A lower bound worked in full for SCHCHO with C1–S at 2.7 Å, (4e, 4o)

The model geometry is planar Cs, with these bond lengths in Å: C1–S 1.61; C1–C2 1.49; C2–O 1.20; C1–H1 1.10; C2–H2 1.11. Angles: S–C1–C2 122°, O–C2–C1 122°, H1–C1–C2 115°, H2–C2–C1 115°. Dihedral: S–C1–C2–O 180°. From there C1–S is set to 2.7 Å, the pieces moving rigidly. H is the Coulomb Hamiltonian of 4 electrons in the 4 natural orbitals of a ¹A′ CASSCF/def2-SVP solution, with 17 inner orbitals (14 a′, 3 a″) kept full.

Orbitals (Cs labels; main atomic weights; outer means beyond the valence shells):
1 (a′): on S; S 3p 80%, S 3s 19%
2 (a′): σ(C1–S); C1 2p 57%, C1 2s 22%
3 (a′): σ*(C1–S); S 3p 62%, C1 2p 12%, non-valence 21%
4 (a″): outer S d

With E_pq = Σ_σ a†_pσ a_qσ, and leaving out the constant energy of the nuclei and inner orbitals, H = Σ h_pq E_pq + ½ Σ (pq|rs)(E_pq E_rs − δ_qr E_ps). The integrals below, rounded to whole millihartrees (mEh), define this finite model, whose lower bounds say nothing about the continuum. Those not related to them by permutation symmetry are zero.
h₁₁ = −1477, h₂₂ = −1482, h₃₃ = −1172, h₄₄ = −506, h₁₂ = 1, h₁₃ = 28, h₂₃ = 39
(11|11) = 536, (22|22) = 517, (33|33) = 440, (44|44) = 541, (11|22) = 255, (11|33) = 336, (11|44) = 498, (22|33) = 440, (22|44) = 263, (33|44) = 342
(12|12) = 10, (13|13) = 24, (14|14) = 82, (23|23) = 135, (24|24) = 5, (34|34) = 7
(11|12) = 21, (11|23) = 65, (12|13) = 13, (12|22) = −19, (12|23) = 12, (12|33) = −9, (12|44) = 18, (13|22) = −9, (13|23) = −1, (13|33) = −9, (13|44) = 2, (14|24) = 8, (14|34) = 5, (22|23) = −143, (23|33) = −73, (23|44) = 64, (24|34) = 3

Enclose its lowest singlet energy E by a trial state and a certificate short enough to check.

Energy bounds are rounded outwards (lower ones down, upper ones up), and floors on eigenvalues and the certificate's constant are rounded down. Gaps come from the printed energies.

The determinant Φ with occupations |2200⟩ has E₀ = 2h₁₁ + 2h₂₂ + (11|11) + (22|22) + 4(11|22) − 2(12|12) = −3865. These orthogonal functions have its spin:
E₃₂²Φ/2, with coupling to Φ (23|23) = 135, lies −2h₂₂ + 2h₃₃ − (22|22) + (33|33) − 4(11|22) + 4(11|33) + 2(12|12) − 2(13|13) = 839 above it
E₄₁²Φ/2, with coupling to Φ (14|14) = 82, lies −2h₁₁ + 2h₄₄ − (11|11) + (44|44) − 4(11|22) + 4(22|44) + 2(12|12) − 2(24|24) = 1989 above it
E₃₁²Φ/2, with coupling to Φ (13|13) = 24
On Φ and these, H − E₀ has the lower triangle [0; 135, 839; 82, 0, 1989; 24, 10, 7, 1004]. The coefficients 1, −0.16, −0.04, −0.02 give E ≤ −3865 − 25.5824/1.0276 ≤ −3889.89. Full CI, which is numerically exact, gives E ≤ −3890.101, so the correlation energy E₀ − E is 25.101 mEh.

On 4 electrons, H is a sum over pairs of K = (h + h′)/3 + v, where h and h′ act on the pair's two electrons and v is their repulsion. A singlet has on average 3 singlet and 3 triplet pairs. Each costs at least K's lowest eigenvalue for its spin (the D condition). The normalized pair 11 has 2×(−1477)/3 + 536 = −448.7, and 12 has (−1477 − 1482)/3 + 255 ± 10. Here are K's blocks, as rounded lower triangles, each with a floor on its eigenvalues that was proved by exact elimination.
Singlet 11, 12, 13, 22, 23, 33, 44: [−448.7; 30.2, −721.3; 13.2, 91.0, −523.0; 10.0, −26.4, 17.0, −471.0; 18.4, 12.3, −9.7, −183.8, −309.7; 24.0, −1.4, 0.5, 135.0, −84.9, −341.3; 82.0, 11.3, 7.1, 5.0, 4.2, 7.0, 203.7] ≥ −762.4
Singlet 14, 24, 34: [−81.0; 26.3, −394.7; 16.3, 80.0, −210.3] ≥ −425.7
Triplet 12, 13, 23: [−741.3; 65.0, −571.0; 11.7, −7.7, −579.7] ≥ −764.3
Triplet 14, 24, 34: [−245.0; 10.3, −404.7; 6.3, 74.0, −224.3] ≥ −431.5
So E ≥ −3×762.4 − 3×764.3 = −4580.1, a gap of 2749% of the correlation energy.

Holes give the Q condition. The full shell has the Fock elements F₁₁ = −1477 + 536 + 2×255 − 10 + 2×336 − 24 + 2×498 − 82 = 1121, F₂₂ = −1482 + 517 + 2×255 − 10 + 2×440 − 135 + 2×263 − 5 = 801, F₃₃ = −1172 + 440 + 2×336 − 24 + 2×440 − 135 + 2×342 − 7 = 1338, F₄₄ = −506 + 541 + 2×498 − 82 + 2×263 − 5 + 2×342 − 7 = 2147, F₁₂ = 14, F₁₃ = −12 and F₂₃ = 65, and the energy tr(h + F) = 770. Its 4 holes have −F for h and the same repulsion, and form 3 singlet and 3 triplet pairs.
Singlet 11, 12, 13, 22, 23, 33, 44: [−211.3; 23.1, −375.7; 5.7, 56.3, −459.7; 10.0, −33.5, 17.0, −17.0; 18.4, 7.0, −14.7, −232.9, −138.0; 24.0, −1.4, −7.1, 135.0, −133.9, −452.0; 82.0, 11.3, 7.1, 5.0, 4.2, 7.0, −890.3] ≥ −900.4
Singlet 14, 24, 34: [−509.3; 21.3, −714.7; 11.0, 45.3, −812.7] ≥ −830.5
Triplet 12, 13, 23: [−395.7; 30.3, −507.7; 17.0, −12.7, −408.0] ≥ −517.9
Triplet 14, 24, 34: [−673.3; 5.3, −724.7; 1.0, 39.3, −826.7] ≥ −840.1
So E ≥ 770 − 3×900.4 − 3×840.1 = −4451.5, a gap of 2237%.

Subtracting squares first does better. Let γ_pq = ⟨E_pq⟩ and Γ_pq,rs = Σ_στ ⟨a†_pσ a†_qτ a_sτ a_rσ⟩ = Γ_qp,sr = Γ_rs,pq in a real state, so that ⟨H⟩ = Σ h_pq γ_pq + ½ Σ (pr|qs) Γ_pq,rs. ‖B‖² is ⟨B†B⟩ summed over any spin components, P†_pq = a†_p↑a†_q↓ + a†_q↑a†_p↓ (one term if p = q), T†_pq creates a normalized triplet pair, and σ_pq = a†_p σ a_q with Pauli's matrices.
s₁ = ‖P†₂₂ − 0.55P†₂₃ + 0.16P†₃₃‖² = 1.6306 − 1.3025γ₂₂ − 0.3281γ₃₃ + 1.276γ₂₃ + 0.5Γ₂₂,₂₂ + 0.3025Γ₂₃,₂₃ + 0.3025Γ₂₃,₃₂ + 0.0128Γ₃₃,₃₃ − 1.1Γ₂₂,₂₃ + 0.16Γ₂₂,₃₃ − 0.176Γ₂₃,₃₃
s₂ = ‖P†₁₁ + 0.22P†₁₂ + 0.05P†₄₄ + 0.01P†₁₃‖² = 1.0995 − 1.0485γ₁₁ − 0.0484γ₂₂ − 0.0001γ₃₃ − 0.0025γ₄₄ − 0.44γ₁₂ − 0.02γ₁₃ − 0.0044γ₂₃ + 0.5Γ₁₁,₁₁ + 0.0484Γ₁₂,₁₂ + 0.0484Γ₁₂,₂₁ + 0.0001Γ₁₃,₁₃ + 0.0001Γ₁₃,₃₁ + 0.00125Γ₄₄,₄₄ + 0.44Γ₁₁,₁₂ + 0.02Γ₁₁,₁₃ + 0.05Γ₁₁,₄₄ + 0.0044Γ₁₂,₁₃ + 0.0044Γ₁₂,₃₁ + 0.022Γ₁₂,₄₄ + 0.001Γ₁₃,₄₄
s₃ = ‖T†₁₃ + 0.69T†₂₃‖² = 4.4283 − 1.5γ₁₁ − 0.71415γ₂₂ − 2.21415γ₃₃ − 2.07γ₁₂ + 0.5Γ₁₃,₁₃ − 0.5Γ₁₃,₃₁ + 0.23805Γ₂₃,₂₃ − 0.23805Γ₂₃,₃₂ + 0.69Γ₁₃,₂₃ − 0.69Γ₁₃,₃₂
s₄ = ‖P†₂₃ + 0.97P†₁₁‖² = 2.9409 − 0.9409γ₁₁ − γ₂₂ − γ₃₃ + 0.47045Γ₁₁,₁₁ + Γ₂₃,₂₃ + Γ₂₃,₃₂ + 1.94Γ₁₁,₂₃
s₅ = ‖σ₃₃‖² = 3γ₃₃ − 3Γ₃₃,₃₃
s₆ = ‖P†₁₁ + 0.4P†₂₂ + 0.11P†₃₃‖² = 1.1721 − γ₁₁ − 0.16γ₂₂ − 0.0121γ₃₃ + 0.5Γ₁₁,₁₁ + 0.08Γ₂₂,₂₂ + 0.00605Γ₃₃,₃₃ + 0.4Γ₁₁,₂₂ + 0.11Γ₁₁,₃₃ + 0.044Γ₂₂,₃₃
s₇ = ‖σ₄₄‖² = 3γ₄₄ − 3Γ₄₄,₄₄
s₈ = ‖T†₁₂ + 0.92T†₂₃‖² = 5.5392 − 1.5γ₁₁ − 2.7696γ₂₂ − 1.2696γ₃₃ + 2.76γ₁₃ + 0.5Γ₁₂,₁₂ − 0.5Γ₁₂,₂₁ + 0.4232Γ₂₃,₂₃ − 0.4232Γ₂₃,₃₂ + 0.92Γ₁₂,₂₃ − 0.92Γ₁₂,₃₂
s₉ = ‖P†₁₃ + 0.71P†₁₂ − 0.16P†₁₁‖² = 3.0338 − 1.5297γ₁₁ − 0.5041γ₂₂ − γ₃₃ + 0.2272γ₁₂ + 0.32γ₁₃ − 1.42γ₂₃ + 0.0128Γ₁₁,₁₁ + 0.5041Γ₁₂,₁₂ + 0.5041Γ₁₂,₂₁ + Γ₁₃,₁₃ + Γ₁₃,₃₁ − 0.2272Γ₁₁,₁₂ − 0.32Γ₁₁,₁₃ + 1.42Γ₁₂,₁₃ + 1.42Γ₁₂,₃₁
s₁₀ = ‖P†₂₂ + 0.63P†₁₃ + 0.15P†₃₃‖² = 1.8163 − 0.3969γ₁₁ − γ₂₂ − 0.4194γ₃₃ − 0.189γ₁₃ + 0.3969Γ₁₃,₁₃ + 0.3969Γ₁₃,₃₁ + 0.5Γ₂₂,₂₂ + 0.01125Γ₃₃,₃₃ + 1.26Γ₁₃,₂₂ + 0.189Γ₁₃,₃₃ + 0.15Γ₂₂,₃₃

In ⟨H⟩ − 327s₁ − 189s₂ − 15.3s₃ − 20s₄ − 58.5s₅ − 16s₆ − 237.7s₇ − 23.1s₈ − 17s₉ − 23s₁₀, these coefficients change:
constant: −1.6306×327 − 1.0995×189 − 4.4283×15.3 − 2.9409×20 − 1.1721×16 − 5.5392×23.1 − 3.0338×17 − 1.8163×23 ≥ −1107.65
γ₁₁: −1477 + 1.0485×189 + 1.5×15.3 + 0.9409×20 + 16 + 1.5×23.1 + 1.5297×17 + 0.3969×23 ≈ −1151.28
γ₂₂: −1482 + 1.3025×327 + 0.0484×189 + 0.71415×15.3 + 20 + 0.16×16 + 2.7696×23.1 + 0.5041×17 + 23 ≈ −917.9
γ₃₃: −1172 + 0.3281×327 + 0.0001×189 + 2.21415×15.3 + 20 − 3×58.5 + 0.0121×16 + 1.2696×23.1 + 17 + 0.4194×23 ≈ −1130.15
γ₄₄: −506 + 0.0025×189 − 3×237.7 ≈ −1218.63
γ₁₂: 2 + 0.44×189 + 2.07×15.3 − 0.2272×17 ≈ 112.97
γ₁₃: 56 + 0.02×189 − 2.76×23.1 − 0.32×17 + 0.189×23 ≈ −5.07
γ₂₃: 78 − 1.276×327 + 0.0044×189 + 1.42×17 ≈ −314.28
Γ₁₁,₁₁: 268 − 0.5×189 − 0.47045×20 − 0.5×16 − 0.0128×17 ≈ 155.87
Γ₁₂,₁₂: 255 − 0.0484×189 − 0.5×23.1 − 0.5041×17 ≈ 225.73
Γ₁₂,₂₁: 10 − 0.0484×189 + 0.5×23.1 − 0.5041×17 ≈ 3.83
Γ₁₃,₁₃: 336 − 0.0001×189 − 0.5×15.3 − 17 − 0.3969×23 ≈ 302.2
Γ₁₃,₃₁: 24 − 0.0001×189 + 0.5×15.3 − 17 − 0.3969×23 ≈ 5.5
Γ₂₂,₂₂: 258.5 − 0.5×327 − 0.08×16 − 0.5×23 = 82.22
Γ₂₃,₂₃: 440 − 0.3025×327 − 0.23805×15.3 − 20 − 0.4232×23.1 ≈ 307.66
Γ₂₃,₃₂: 135 − 0.3025×327 + 0.23805×15.3 − 20 + 0.4232×23.1 ≈ 29.5
Γ₃₃,₃₃: 220 − 0.0128×327 + 3×58.5 − 0.00605×16 − 0.01125×23 ≈ 390.96
Γ₄₄,₄₄: 270.5 − 0.00125×189 + 3×237.7 ≈ 983.36
Γ₁₁,₁₂: 42 − 0.44×189 + 0.2272×17 ≈ −37.3
Γ₁₁,₁₃: −0.02×189 + 0.32×17 = 1.66
Γ₁₁,₂₂: 10 − 0.4×16 = 3.6
Γ₁₁,₂₃: 26 − 1.94×20 = −12.8
Γ₁₁,₃₃: 24 − 0.11×16 = 22.24
Γ₁₁,₄₄: 82 − 0.05×189 = 72.55
Γ₁₂,₁₃: 130 − 0.0044×189 − 1.42×17 ≈ 105.03
Γ₁₂,₂₃: 24 − 0.92×23.1 ≈ 2.75
Γ₁₂,₃₁: 26 − 0.0044×189 − 1.42×17 ≈ 1.03
Γ₁₂,₃₂: −18 + 0.92×23.1 ≈ 3.25
Γ₁₂,₄₄: 16 − 0.022×189 ≈ 11.84
Γ₁₃,₂₂: 24 − 1.26×23 = −4.98
Γ₁₃,₂₃: −18 − 0.69×15.3 ≈ −28.56
Γ₁₃,₃₂: −2 + 0.69×15.3 ≈ 8.56
Γ₁₃,₃₃: −18 − 0.189×23 ≈ −22.35
Γ₁₃,₄₄: 10 − 0.001×189 ≈ 9.81
Γ₂₂,₂₃: −286 + 1.1×327 = 73.7
Γ₂₂,₃₃: 135 − 0.16×327 − 0.044×16 − 0.15×23 ≈ 78.53
Γ₂₃,₃₃: −146 + 0.176×327 ≈ −88.45
Sharing each, unrounded, among its equal moments gives new integrals, and a new K.
Singlet 11, 12, 13, 22, 23, 33, 44: [−455.77; 0.25, −460.16; −0.02, 0.65, −452.77; 3.60, −0.24, −3.52, −447.49; −9.05, 2.16, 8.83, −21.96, −345.52; 22.24, −1.41, −17.00, 78.53, −136.62, 28.49; 72.55, 8.37, 6.94, 5.00, 4.24, 7.00, 1154.31] ≥ −460.30
Singlet 14, 24, 34: [−209.97; 44.83, −444.18; 6.16, 14.62, −433.93] ≥ −459.44
Triplet 12, 13, 23: [−467.83; −0.38, −463.78; 0.59, 0.27, −404.52] ≥ −467.88
Triplet 14, 24, 34: [−373.97; 28.83, −454.18; −3.84, 8.62, −447.93] ≥ −467.89
So E ≥ −1107.65 − 3×460.30 − 3×467.89 = −3892.22, a gap of 8.4%, and with the short trial state −3892.22 ≤ E ≤ −3889.89.

What each square buys, with the weights optimized afresh each time:
square | E ≥ with those up to it | E ≥ with all but it
s₁ | −4123 | −4173
s₂ | −3982.4 | −3991.5
s₃ | −3948.3 | −3915.3
s₄ | −3926.0 | −3902.4
s₅ | −3921.9 | −3908.3
s₆ | −3916.5 | −3904.5
s₇ | −3913.0 | −3896.6
s₈ | −3908.4 | −3907.9
s₉ | −3903.5 | −3904.6
s₁₀ | −3891.9 | −3903.5

A semidefinite program over all squares of aa, a†a† and a†a (DQG) certifies −3890.112 (a gap of 0.044%, in 0.02 s). Adding T1 and T2′, the sums of two squares of cubic operators whose three-electron terms cancel, gives −3890.102 (exact but for rounding).